An electron in a spherical shell with a metal core and a Robin wall: local-energy bounds

In effective atomic units, H = −½∇² − 0.25/(r² − 0.25) acts in the 3D continuum region 0.5 < r < 1, with ψ = 0 at r = 0.5 and ∂ψ/∂r = −ψ at r = 1. The potential is the attraction to the electron's image in a grounded metal core. Bound E, the lowest level with ℓ = 2, from both sides. Levels are counted within that sector.

Bounds are rounded outwards (lower ones down, upper ones up). Gaps come from the printed numbers.

Put r = 0.5 + ½x and write the radial function as f(x)/r. On 0 < x < 1,
  Hf = [−(4x + 10x² + 8x³ + 2x⁴)f″ − (1 − 22x − 11x²)f]/(2x + 5x² + 4x³ + x⁴).
The boundary conditions are f(0) = 0 and f′(1) = 0. If f > 0 inside, E lies between the extremes of the local energy e = Hf/f (Barta). For e to stay finite, f needs f″(0) = −(1/4)f′(0).

Degree 3 allows:
  f = x(8 − x − 2x²) = 8x − x² − 2x³,
  f′ = 8 − 2x − 6x²,
  f″ = −2 − 12x,
  (2x + 5x² + 4x³ + x⁴)·Hf = 245x² + 204x³ + 45x⁴ + 2x⁵,
  e = (245 + 204x + 45x² + 2x³)/(16 + 38x + 23x² − 6x³ − 9x⁴ − 2x⁵).
Expand both polynomials in x^j(1 − x)^(5 − j):
j | numerator | denominator | ratio
0 | 245 | 16 | 15.31
1 | 1429 | 118 | 12.11
2 | 3311 | 335 | 9.88
3 | 3811 | 451 | 8.45
4 | 2180 | 280 | 7.79
5 | 496 | 60 | 8.27
The denominators are positive, so f has no other zero and e is a weighted mean of the ratios. Rows 4 and 0, rounded outwards, prove 7.78 ≤ E ≤ 15.32.

Degree 5 does better:
  f = x(16 − 2x + 5x² − 13x³ + 5x⁴) = 16x − 2x² + 5x³ − 13x⁴ + 5x⁵,
  f′ = 16 − 4x + 15x² − 52x³ + 25x⁴,
  f″ = −4 + 30x − 156x² + 100x³,
  (2x + 5x² + 4x³ + x⁴)·Hf = 274x² + 483x³ + 1029x⁴ − 48x⁵ − 521x⁶ − 145x⁷,
  e = (274 + 483x + 1029x² − 48x³ − 521x⁴ − 145x⁵)/(32 + 76x + 64x² + 7x³ − 37x⁴ − 22x⁵ + 7x⁶ + 5x⁷).
Expand both polynomials in x^j(1 − x)^(7 − j):
j | numerator | denominator | ratio
0 | 274 | 32 | 8.56
1 | 2401 | 300 | 8.00
2 | 9681 | 1192 | 8.12
3 | 21932 | 2587 | 8.48
4 | 28827 | 3271 | 8.81
5 | 21293 | 2361 | 9.02
6 | 7916 | 880 | 9.00
7 | 1072 | 132 | 8.12
Rows 1 and 5 prove 8.00 ≤ E ≤ 9.02. Subdivision sharpens that to 8.12 ≤ E ≤ 8.84, with e least at x = 1.

The next level in the sector is Δ ≈ 40.3 higher. Polynomials fitted to flatten e about a numerical solution's energy, checked exactly, give:
degree | lower | upper | gap/Δ | seconds
5 | 8.34 | 8.96 | 0.015 | 0.008
7 | 8.612 | 8.654 | 0.0010 | 0.01
9 | 8.6311 | 8.6335 | 6.0e-5 | 0.02
11 | 8.63220 | 8.63233 | 3.2e-6 | 0.02
14 | 8.6322634 | 8.6322646 | 3.0e-8 | 0.02

At E ≈ 8.632 the eigenfunction's series begins x − 0.125x² + 0.307x³ − 1.03x⁴ + 1.02x⁵, and f/16 begins x − 0.125x² + 0.313x³ − 0.813x⁴ + 0.313x⁵. The printed f of degree 5 has ⟨r⟩ ≈ 0.8555, against 0.8556 for the eigenfunction (both uncertified). Its bounds are 0.018 Δ apart, while its mean energy is only 6.1e-6 Δ above E (from unrounded values).

Local-energy bounds on the lowest level at four values of ℓ:
ℓ | lower | upper
0 | 4.292 | 4.293
1 | 5.747 | 5.748
2 | 8.632 | 8.633
3 | 12.900 | 12.901
So E lies above the lowest levels of ℓ = 0 and 1, and below every level of ℓ = 3.